A one-dimensional mixture of four Bose gases with contact repulsion

Spinless particles fill an infinite line, with ħ = 1, total density 1 and pair potentials λc δ(x − x′). We bound the ground-state energy per particle, E, at λ = 0.02, 0.2, 1 and 10.

Species | Density | Mass | c with A | c with B | c with C | c with D
A (boson) | 0.4 | 1 | 5 | 2 | 2 | 4
B (boson) | 0.4 | 1 | 2 | 4 | 1 | 0
C (boson) | 0.1 | 1 | 2 | 1 | 5 | 1
D (boson) | 0.1 | 1 | 4 | 0 | 1 | 3

Bounds on E and e(γ) are rounded outwards (lower ones down, upper ones up). Gaps come from the printed numbers.

A Lieb–Liniger gas of density n, inverse mass μ and coupling g has the energy density μn³e(γ)/2, with γ = g/(μn). Here e rises from γ at weak coupling to π²/3, and is enclosed from its integral equation, at the unrounded γ. The lowest state of any symmetry is bosonic, so this is a lower bound for any set of species that share μ and g. Split H into such pieces, where the μ's of those that hold a species add to at most its 1/mass, and the g's of those that hold a pair to at most its λc. The pieces' energies add to a lower bound.

λ | Piece | n | μ | g | γ | e(γ) ≥ | Energy
0.02 | ABC | 0.9 | 0.25 | 0.02 | 0.0889 | 0.07815 | 0.007121
0.02 | ACD | 0.6 | 0.19 | 0.02 | 0.175 | 0.1462 | 0.003000
0.02 | AB | 0.8 | 0.22 | 0.02 | 0.114 | 0.09821 | 0.005531
0.02 | AD | 0.5 | 0.331 | 0.04 | 0.242 | 0.1950 | 0.004034
0.02 | B | 0.4 | 0.53 | 0.04 | 0.189 | 0.1561 | 0.002647
0.02 | C | 0.1 | 0.56 | 0.06 | 1.07 | 0.6736 | 0.000189
So E ≥ 0.02252. Unused coupling: AD 0.02.
0.2 | ABC | 0.9 | 0.27 | 0.2 | 0.823 | 0.5493 | 0.05406
0.2 | ACD | 0.6 | 0.2 | 0.2 | 1.67 | 0.9283 | 0.02005
0.2 | AB | 0.8 | 0.23 | 0.2 | 1.09 | 0.6809 | 0.04009
0.2 | AD | 0.5 | 0.3 | 0.4 | 2.67 | 1.260 | 0.02363
0.2 | B | 0.4 | 0.5 | 0.4 | 2.00 | 1.050 | 0.01680
0.2 | C | 0.1 | 0.53 | 0.6 | 11.3 | 2.396 | 0.00063
So E ≥ 0.1552. Unused coupling: AD 0.2.
1 | ABC | 0.9 | 0.36 | 1 | 3.09 | 1.374 | 0.1803
1 | ACD | 0.6 | 0.2 | 1 | 8.33 | 2.177 | 0.0470
1 | AB | 0.8 | 0.29 | 1 | 4.31 | 1.646 | 0.1222
1 | AD | 0.5 | 0.148 | 1.9 | 25.7 | 2.834 | 0.0262
1 | A | 0.4 | 0.002 | 0.1 | 125 | 3.187 | 0.0002
1 | B | 0.4 | 0.35 | 2 | 14.3 | 2.543 | 0.0285
1 | C | 0.1 | 0.44 | 3 | 68.2 | 3.105 | 0.0007
1 | D | 0.1 | 0.652 | 0.1 | 1.53 | 0.8759 | 0.0003
So E ≥ 0.405. Unused coupling: AD 1.1.
10 | ABC | 0.9 | 0.75 | 10 | 14.8 | 2.564 | 0.7009
10 | AB | 0.8 | 0.25 | 10 | 50.0 | 3.042 | 0.1947
10 | CD | 0.2 | 0.25 | 10 | 200 | 3.225 | 0.0032
10 | D | 0.1 | 0.75 | 20 | 267 | 3.241 | 0.0012
So E ≥ 0.900. Unused coupling: AA 30, AC 10, AD 40, BB 20, CC 30.

From above, a group of species shares one Lieb–Liniger wavefunction, with μ averaged over its particles and g over its pairs. Groups that overlap are independent, and add the mean field λc n n′ for each two of their species. Separate domains divide the line; n is then the density inside one, and its energy is weighted by its share.

λ | Group | Domain (share) | n | μ | g | γ | e(γ) ≤ | Energy
0.02 | AD | 1 (1) | 0.5 | 1 | 0.092 | 0.184 | 0.1527 | 0.009544
0.02 | B | 1 (1) | 0.4 | 1 | 0.08 | 0.200 | 0.1647 | 0.005270
0.02 | C | 1 (1) | 0.1 | 1 | 0.1 | 1.00 | 0.6393 | 0.000320
Mean field adds 0.009000, so E ≤ 0.02414.
0.2 | AD | 1 (1) | 0.5 | 1 | 0.92 | 1.84 | 0.9935 | 0.06209
0.2 | B | 1 (1) | 0.4 | 1 | 0.8 | 2.00 | 1.051 | 0.03363
0.2 | C | 1 (1) | 0.1 | 1 | 1 | 10.0 | 2.311 | 0.00116
Mean field adds 0.09000, so E ≤ 0.1869.
1 | A | 1 (0.48) | 5/6 | 1 | 5 | 6.00 | 1.9186 | 0.2665
1 | B | 2 (0.52) | 10/13 | 1 | 4 | 5.20 | 1.8013 | 0.2132
1 | C | 2 (0.52) | 5/26 | 1 | 5 | 26.0 | 2.8394 | 0.0053
1 | D | 2 (0.52) | 5/26 | 1 | 3 | 15.6 | 2.5944 | 0.0048
Mean field adds 0.0962, so E ≤ 0.586.
10 | AC | 1 (0.55) | 10/11 | 1 | 40.4 | 44.4 | 3.014 | 0.6227
10 | B | 2 (0.45) | 8/9 | 1 | 40 | 45.0 | 3.017 | 0.4768
10 | D | 2 (0.45) | 2/9 | 1 | 30 | 135 | 3.195 | 0.0079
So E ≤ 1.108.

Method | λ = 0.02 | λ = 0.2 | λ = 1 | λ = 10
E ≥, pieces of one species (0.03 s per λ) | 0.01223 | 0.0744 | 0.155 | 0.206
E ≥, pieces of up to two species (0.1 s) | 0.02108 | 0.1436 | 0.364 | 0.734
E ≥, pieces of up to three species (0.1 s) | 0.02252 | 0.1552 | 0.405 | 0.900
E ≥, pieces of up to four species (0.1 s) | 0.02252 | 0.1552 | 0.405 | 0.900
E ≤, all independent | 0.02444 | 0.1966 | 0.766 | 6.307
E ≤, one group | 0.02478 | 0.1976 | 0.641 | 1.430
E ≤, all apart | 0.03846 | 0.2872 | 0.825 | 1.503
E ≤, best grouping | 0.02414 | 0.1869 | 0.586 | 1.108
best gap/upper bound | 6.7% | 17% | 31% | 19%